BH₃⁷⁺ as a regular tetrahedron: a two-sided bound from Temple's inequality, with the next level bounded by Sturmians

An electron moves around these fixed nuclei, with positions (x, y, z) in bohr:
  1: charge 5 at (0.004, 0, 0.003)
  2: charge 1 at (−0.136, 0.14, −0.195)
  3: charge 1 at (−0.136, −0.14, −0.195)
  4: charge 1 at (−0.276, 0, 0.003)
E is the ground-state energy. In atomic units, without the constant repulsion between the nuclei, H = −∇²/2 + V, where V is the sum over the nuclei of −(charge)/(distance from the nucleus). Write Δ for ∇².
A variational calculation with many Gaussians gives E ≈ −22.415 (computed). It guides the search, but the proof does not rely on it. The task is to bound E from both sides, without a basis set. Proved bounds are rounded outwards at each step, and the window comes from the printed bounds.

Let E₁ be the next level among states that are even in y, as the lowest one is. On these states (H − E)(H − E₁) ≥ 0, as no level lies between. For a trial state with mean ⟨H⟩ < E₁ and variance σ² = ⟨H²⟩ − ⟨H⟩², that gives
  ⟨H⟩ − σ²/(E₁ − ⟨H⟩) ≤ E ≤ ⟨H⟩ (Temple's inequality).
E₁ may be replaced by a proved lower bound that is still above ⟨H⟩, but not by a variational estimate, which is too high. So first bound E₁ from below.

Let T = (k² − ∇²)/2. By the Birman–Schwinger principle, H has as many levels below −k²/2 as −kT⁻¹V has eigenvalues above k. For one nucleus of charge Z, that operator's eigenvalues are Z/n, and its eigenfunctions are the Sturmians of shell n, which are hydrogen-like orbitals that all have the exponent k. Keep the shells n ≤ N on each nucleus, and raise its other eigenvalues to Z/(N + 1). In the inner product ⟨f|T|g⟩, that gives
  −kT⁻¹V ≤ C + F,
where the number C is the sum of Z/(N + 1) over the nuclei, and F is the sum of Z(1/n − 1/(N + 1)) times the projection on each shell that is kept. F has finite rank, so its eigenvalues are those of a small matrix of the Sturmians' overlaps. These are polynomials times exponentials, such as (1 + kR) exp(−kR) for two 1s Sturmians a distance R apart. If C plus F's second largest eigenvalue on these states is at most k, then E₁ ≥ −k²/2. Each step tries one more shell on each group of nuclei, up to N = 3, and keeps the best if it gains enough. Here are the smallest such k, rounded up, as shells are added, where N is listed for the groups of nuclei {1} and {2, 3, 4}:
  N | size of the matrix | C | k | F's two largest eigenvalues | −k²/2, rounded down
  1, 1 | 3 | 4.000 | 4.4 | 3.255, 0.396 | −9.7
  2, 1 | 6 | 3.167 | 4.34 | 4.095, 1.172 | −9.5
  1, 2 | 10 | 3.500 | 4.22 | 3.741, 0.718 | −9.0 (kept)
One more step, not shown, raises the bound by less than 5% of its distance from the computed E, so it is not kept. At k = 4.22, the condition was verified in interval arithmetic, which proves E₁ ≥ −9.

Terms that are alike share a coefficient, and are written as sums:
  Σ is over all the nuclei
  Σ_A is over nucleus 1
  Σ_B is over nuclei 2, 3 and 4
  Σ_K is over the pairs (1, 2), (1, 3) and (1, 4), 0.28 apart
  Σ_L is over the pairs (2, 3), (2, 4) and (3, 4), 0.28 apart
  Σ_U is over the triple (2, 3, 4)
Inside a sum, a, b and d are the electron's distances from the first, second and third nucleus. So |∇a| = 1 and Δa = 2/a, and c = ∇a·∇b is the cosine of the angle between the directions to the two nuclei. Also r² = x² + y² + z².

Now take ψ = P, with P a combination of Slater-like functions, so that Hψ = VP − ΔP/2. The variance is the mean square of Hψ/ψ − ⟨H⟩, the deviation of the local energy. The tables of regions show where that is large, but do not steer the search. Each round scans a fixed list of functions, with exponents and constants sized from the variational calculation, skipping any that are nearly combinations of those in use. Of the candidates that do not raise ⟨H⟩ too far, it keeps the one that gives the least σ². The others shown are sampled afterwards, favouring a low σ² or ⟨H⟩ but leaving out near-ties with the one kept. These rounds are only computed, and the last state is then treated rigorously.

Using the computed E, draw an exponent at random near 0.9√(−2E), and round it. Start with equal orbitals on all the nuclei, P = Σ(exp(−6a)).
Then ⟨H⟩ ≈ −19.6 and σ² ≈ 200. Temple's correction is about 200/11 ≈ 18.

Round 1. The variance comes from these regions:
  region | probability | share of σ² | mean deviation there
  within 0.1 of nucleus 1 | 3% | 14% | −26
  within 0.1 of nucleus 2, 3 or 4 | 10% | 71% | 23
  in between | 83% | 15% | −2
  over 0.5 from every nucleus | 4% | under 0.5% | −0.5
Some of the candidates have these Laplacians:
  f = Σ_B(exp(−6a)), Δf = Σ_B((36 − 12/a) exp(−6a)).
  f = Σ_K(ab exp(−10a − 10b)), Δf = Σ_K((2a/b + 2b/a − 20a(2 + c) − 20b(2 + c) + 2c + 200ab(1 + c)) exp(−10a − 10b)).
  f = Σ_K(b exp(−6a)), Δf = Σ_K((2/b − 12b/a + 36b − 12c) exp(−6a)).
  f = Σ_K(exp(−4.8a − 1.2b)), Δf = Σ_K((−9.6/a − 2.4/b + 1.44(17 + 8c)) exp(−4.8a − 1.2b)).
With the coefficients that minimize σ² for each of the 83 candidates, the results include:
  function | its coefficient | ⟨H⟩ | σ²
  Σ_B(exp(−6a)) | −0.90 | −22.309 | 16.0
  Σ_K(ab exp(−10a − 10b)) | 74 | −19.895 | 179
  Σ_K(b exp(−6a)) | 5.0 | −20.827 | 58.5
  Σ_K(exp(−4.8a − 1.2b)) | 13 | −22.383 | 1.74
Keep Σ_K(exp(−4.8a − 1.2b)). Rounded, P = Σ(exp(−6a)) + 13 Σ_K(exp(−4.8a − 1.2b)).
Then ⟨H⟩ ≈ −22.38 and σ² ≈ 1.7. Temple's correction is about 1.7/13 ≈ 0.13.

Round 2. The variance comes from these regions:
  region | probability | share of σ² | mean deviation there
  within 0.1 of nucleus 1 | 9% | 60% | −1.7
  within 0.1 of nucleus 2, 3 or 4 | 5% | 4% | −1.0
  in between | 82% | 28% | 0.2
  over 0.5 from every nucleus | 4% | 8% | 1.9
Some of the candidates have these Laplacians:
  f = Σ_A(a exp(−6a)), Δf = Σ_A((2/a − 24 + 36a) exp(−6a)).
  f = Σ_A(a² exp(−6a)), Δf = Σ_A((6 − 36a + 36a²) exp(−6a)).
  f = Σ_B(a² exp(−10a)), Δf = Σ_B((6 − 60a + 100a²) exp(−10a)).
  f = Σ_L(exp(−3a − 3b)/(a + b)), Δf = Σ_L((−6/(a(a + b)) − 6/(b(a + b)) + 18(1 + c)/(a + b) − 2/(a(a + b)²) − 2/(b(a + b)²) + 12(1 + c)/(a + b)² + 4(1 + c)/(a + b)³) exp(−3a − 3b)).
  f = Σ_A(exp(−6a)/(0.5 + a)), Δf = Σ_A((−12/(a(0.5 + a)) + 36/(0.5 + a) − 2/(a(0.5 + a)²) + 12/(0.5 + a)² + 2/(0.5 + a)³) exp(−6a)).
With the coefficients that minimize σ² for each of the 82 candidates, the results include:
  function | its coefficient | ⟨H⟩ | σ²
  Σ_A(a exp(−6a)) | −6.0 | −22.407 | 0.623
  Σ_A(a² exp(−6a)) | −14 | −22.409 | 1.22
  Σ_B(a² exp(−10a)) | −22 | −22.385 | 1.44
  Σ_L(exp(−3a − 3b)/(a + b)) | 0.14 | −22.387 | 1.66
  Σ_A(exp(−6a)/(0.5 + a)) | 1.1 | −22.393 | 0.749
Keep Σ_A(a exp(−6a)). Rounded, P = Σ(exp(−6a)) + 11 Σ_K(exp(−4.8a − 1.2b)) − 6 Σ_A(a exp(−6a)).
Then ⟨H⟩ ≈ −22.407 and σ² ≈ 0.62. Temple's correction is about 0.62/13 ≈ 0.048.

Round 3. The variance comes from these regions:
  region | probability | share of σ² | mean deviation there
  within 0.1 of nucleus 1 | 9% | 32% | 0.3
  within 0.1 of nucleus 2, 3 or 4 | 6% | 15% | −0.2
  in between | 82% | 47% | −0.1
  over 0.5 from every nucleus | 3% | 6% | 1.1
Some of the candidates have these Laplacians:
  f = Σ_A(a exp(−10a)), Δf = Σ_A((2/a − 40 + 100a) exp(−10a)).
  f = Σ_K(exp(−6a)/(0.2 + b)), Δf = Σ_K((−12/(a(0.2 + b)) + 36/(0.2 + b) − 2/(b(0.2 + b)²) + 12c/(0.2 + b)² + 2/(0.2 + b)³) exp(−6a)).
  f = Σ_K(exp(−10a − 10b)), Δf = Σ_K((−20/a − 20/b + 200 + 200c) exp(−10a − 10b)).
  f = Σ_L(b² exp(−6a) + a² exp(−6b)), Δf = Σ_L((6 − 12b²/a + 36b² − 24bc) exp(−6a) + (6 − 12a²/b + 36a² − 24ac) exp(−6b)).
  f = Σ_L(ab exp(−5a − 5b)), Δf = Σ_L((2a/b + 2b/a − 10a(2 + c) − 10b(2 + c) + 2c + 50ab(1 + c)) exp(−5a − 5b)).
  f = Σ_B(a² exp(−20a)), Δf = Σ_B((6 − 120a + 400a²) exp(−20a)).
With the coefficients that minimize σ² for each of the 80 candidates, the results include:
  function | its coefficient | ⟨H⟩ | σ²
  Σ_A(a exp(−10a)) | no gain (meaning under about 1%)
  Σ_K(exp(−6a)/(0.2 + b)) | −0.45 | −22.408 | 0.393
  Σ_U((a + b + d) exp(−2a − 2b − 2d)) | no gain
  Σ_K(exp(−10a − 10b)) | −2.5 | −22.411 | 0.334
  Σ_L(b² exp(−6a) + a² exp(−6b)) | −0.87 | −22.412 | 0.457
  Σ_L(ab exp(−5a − 5b)) | 8.5 | −22.406 | 0.530
  Σ_B(a² exp(−20a)) | 39 | −22.409 | 0.497
Keep Σ_K(exp(−10a − 10b)). Rounded, P = Σ(exp(−6a)) + 10 Σ_K(exp(−4.8a − 1.2b)) − 7.4 Σ_A(a exp(−6a)) − 2.5 Σ_K(exp(−10a − 10b)).
Then ⟨H⟩ ≈ −22.411 and σ² ≈ 0.34. Temple's correction is about 0.34/13 ≈ 0.026.

Round 4. The variance comes from these regions:
  region | probability | share of σ² | mean deviation there
  within 0.1 of nucleus 1 | 9% | 17% | 0.3
  within 0.1 of nucleus 2, 3 or 4 | 6% | 29% | −0.6
  in between | 82% | 49% | −0.02
  over 0.5 from every nucleus | 3% | 5% | 0.7
Some of the candidates have these Laplacians:
  f = Σ_K((a − b) exp(−6a)), Δf = Σ_K((2/a − 2/b − 24 + 12b/a + 36a − 36b + 12c) exp(−6a)).
  f = Σ_L(b exp(−6a) + a exp(−6b)), Δf = Σ_L((2/b − 12b/a + 36b − 12c) exp(−6a) + (2/a − 12a/b + 36a − 12c) exp(−6b)).
  f = Σ_K((b² − a²) exp(−10b)), Δf = Σ_K((20a²/b − 60b − 100a² + 40ac + 100b²) exp(−10b)).
  f = Σ_A(a² exp(−20a)), Δf = Σ_A((6 − 120a + 400a²) exp(−20a)).
With the coefficients that minimize σ² for each of the 78 candidates, the results include:
  function | its coefficient | ⟨H⟩ | σ²
  Σ_K((a − b) exp(−6a)) | no gain
  Σ_L(b exp(−6a) + a exp(−6b)) | −0.46 | −22.4143 | 0.155
  Σ_K((b² − a²) exp(−10b)) | 2.4 | −22.4104 | 0.177
  Σ_A(a² exp(−20a)) | no gain
Keep Σ_L(b exp(−6a) + a exp(−6b)). Rounded, P = Σ(exp(−6a)) + 7.5 Σ_K(exp(−4.8a − 1.2b)) − 5 Σ_A(a exp(−6a)) − 2 Σ_K(exp(−10a − 10b)) − 0.46 Σ_L(b exp(−6a) + a exp(−6b)).
Then ⟨H⟩ ≈ −22.414 and σ² ≈ 0.16. Temple's correction is about 0.16/13 ≈ 0.012.
One more round finds a smaller σ², but it is below the search's preset floor on σ², so that state is not kept, and the search stops.

For the last state kept, integration with interval arithmetic on boxes, with separate bounds at the nuclei and far away, gives −22.4154 ≤ ⟨H⟩ ≤ −22.4133 and σ² ≤ 0.160. Temple's correction is at most 0.160/13.4 ≤ 0.0120, which proves −22.4274 ≤ E ≤ −22.4133, a window of 0.014.